Certified correlations of the spin-½ Heisenberg J₁–J₂–J₃ chain

Each site n ∈ ℤ has a spin Sₙ of length ½ (ħ = 1), and

H = Σₙ [Sₙ·Sₙ₊₁ + 0.5 Sₙ·Sₙ₊₂ + Sₙ·Sₙ₊₃].

Bound the mean of O = Sₙ·Sₙ₊₁, averaged over n, in every ground state, and then other correlations.

Bounds, including those on probabilities, are rounded outwards (lower ones down, upper ones up). Widths and probabilities come from the printed bounds.

The spectrum of O runs from −0.75 to 0.25. A matrix-product state of bond dimension χ = 48 has energy at most U = −0.5783 per site. A ground state of H is a trial state for H + tΣₙO, so if that operator's energy is at least L(t), then t⟨O⟩ ≥ L(t) − U.

For t = 2, that operator is the sum of the translates of

K = (2/3) S₁·S₂ + (5/6) S₂·S₃ + (5/6) S₃·S₄ + (2/3) S₄·S₅ + 0.5 S₂·S₄ + 0.5 S₁·S₄ + 0.5 S₂·S₅.

The sectors of K begin at −(22 + √241)/24 ≈ −1.564 for total spin ½, −0.578 for 3/2 and 1.125 for 5/2. So ⟨O⟩ ≥ (−1.564 + 0.5783)/2 ≥ −0.493.

For t = −2, take

K = −0.41 S₁·S₂ − 0.18 S₂·S₃ − 0.41 S₃·S₄ + 0.25 S₁·S₃ + 0.25 S₂·S₄ + S₁·S₄.

For total spin 1, with S₁ + S₂ and S₁ + S₂ + S₃ of lengths (0, ½), (1, ½) or (1, 3/2), the matrix is [[41/200, −17√3/100, −√6/8], [−17√3/100, 21/200, −69√2/200], [−√6/8, −69√2/200, −87/200]]. The sectors of K begin at −0.878 for total spin 0, −0.88102 for 1 and 0.125 for 2. So ⟨O⟩ ≤ (−0.882 + 0.5783)/(−2) ≤ 0.152.

Averaged over translations, any state's density matrix on S₁…S₉ has equal marginals on its first and last eight spins. Minimizing the energy over all such matrices, at round values of t picked with hindsight from the optimization below, gives:

t | L(t) | ⟨O⟩
−1 | −0.540 | ≤ −0.038
−0.5 | −0.512 | ≤ −0.132
−0.2 | −0.5537 | ≤ −0.123
0.5 | −0.807 | ≥ −0.458
1 | −1.017 | ≥ −0.439
2 | −1.455 | ≥ −0.439

With t optimized for each side, and shown rounded, the interval closes as follows. Each row rests on separate certificates, which are not printed. At infinite t, H drops out, which leaves a bound on O alone, such as an end of its spectrum. Widths are fractions of the operator's spectral range.

cluster | L(0) | best t (lower, upper) | ⟨O⟩ | width | time
S₁…S₄ | −0.87501 | ∞, −2.6 | −0.501 to 0.149 | 65% | 0.04 s
S₁…S₅ | −0.792 | ∞, −9.13 | −0.468 to 0.134 | 60% | 0.05 s
S₁…S₆ | −0.792 | ∞, −9.18 | −0.468 to 0.134 | 60% | 0.06 s
S₁…S₇ | −0.62501 | 2.88, −0.34 | −0.452 to −0.154 | 30% | 0.09 s
S₁…S₈ | −0.62501 | 2.88, −0.33 | −0.452 to −0.160 | 29% | 0.1 s
S₁…S₉ | −0.617 | 1.36, −0.319 | −0.437 to −0.162 | 28% | 0.4 s

Without any U, S₁…S₉ allows −0.452 to 0.25; with U = −0.37499 (χ = 1), −0.452 to 0.134; with U = −0.479 (χ = 2), −0.452 to 0.055; with U = −0.544 (χ = 4), −0.451 to −0.068; with U = −0.571 (χ = 8), −0.442 to −0.140.

The same method bounds other means. The last two columns, from the density matrix that gives L(0) and from the trial state, are uncertified.

operator | spectral range | proved on S₁…S₉ | width | at L(0) | trial state
Sₙ·Sₙ₊₁ | 1 | −0.437 to −0.162 | 28% | −0.339 | −0.348
Sₙ·Sₙ₊₂ | 1 | 0.076 to 0.25 | 17% | 0.214 | 0.218
Sₙ·Sₙ₊₃ | 1 | −0.469 to −0.252 | 22% | −0.384 | −0.340
Sₙ·Sₙ₊₄ | 1 | 0.113 to 0.25 | 14% | 0.226 | 0.188
Sₙ·Sₙ₊₅ | 1 | −0.344 to −0.026 | 32% | −0.185 | −0.153
Sₙ·Sₙ₊₆ | 1 | 0.078 to 0.25 | 17% | 0.226 | 0.154
Sₙ·Sₙ₊₇ | 1 | −0.455 to −0.046 | 41% | −0.384 | −0.141

These averages over n have consequences. The term 0.5 Sₙ·Sₙ₊₂ has a positive mean energy, at least 0.038. The spins Sₙ and Sₙ₊₃ are entangled for at least some n, as −0.252 < −0.25, the limit for separable states, and form a singlet with mean probability 50.2 to 71.9%.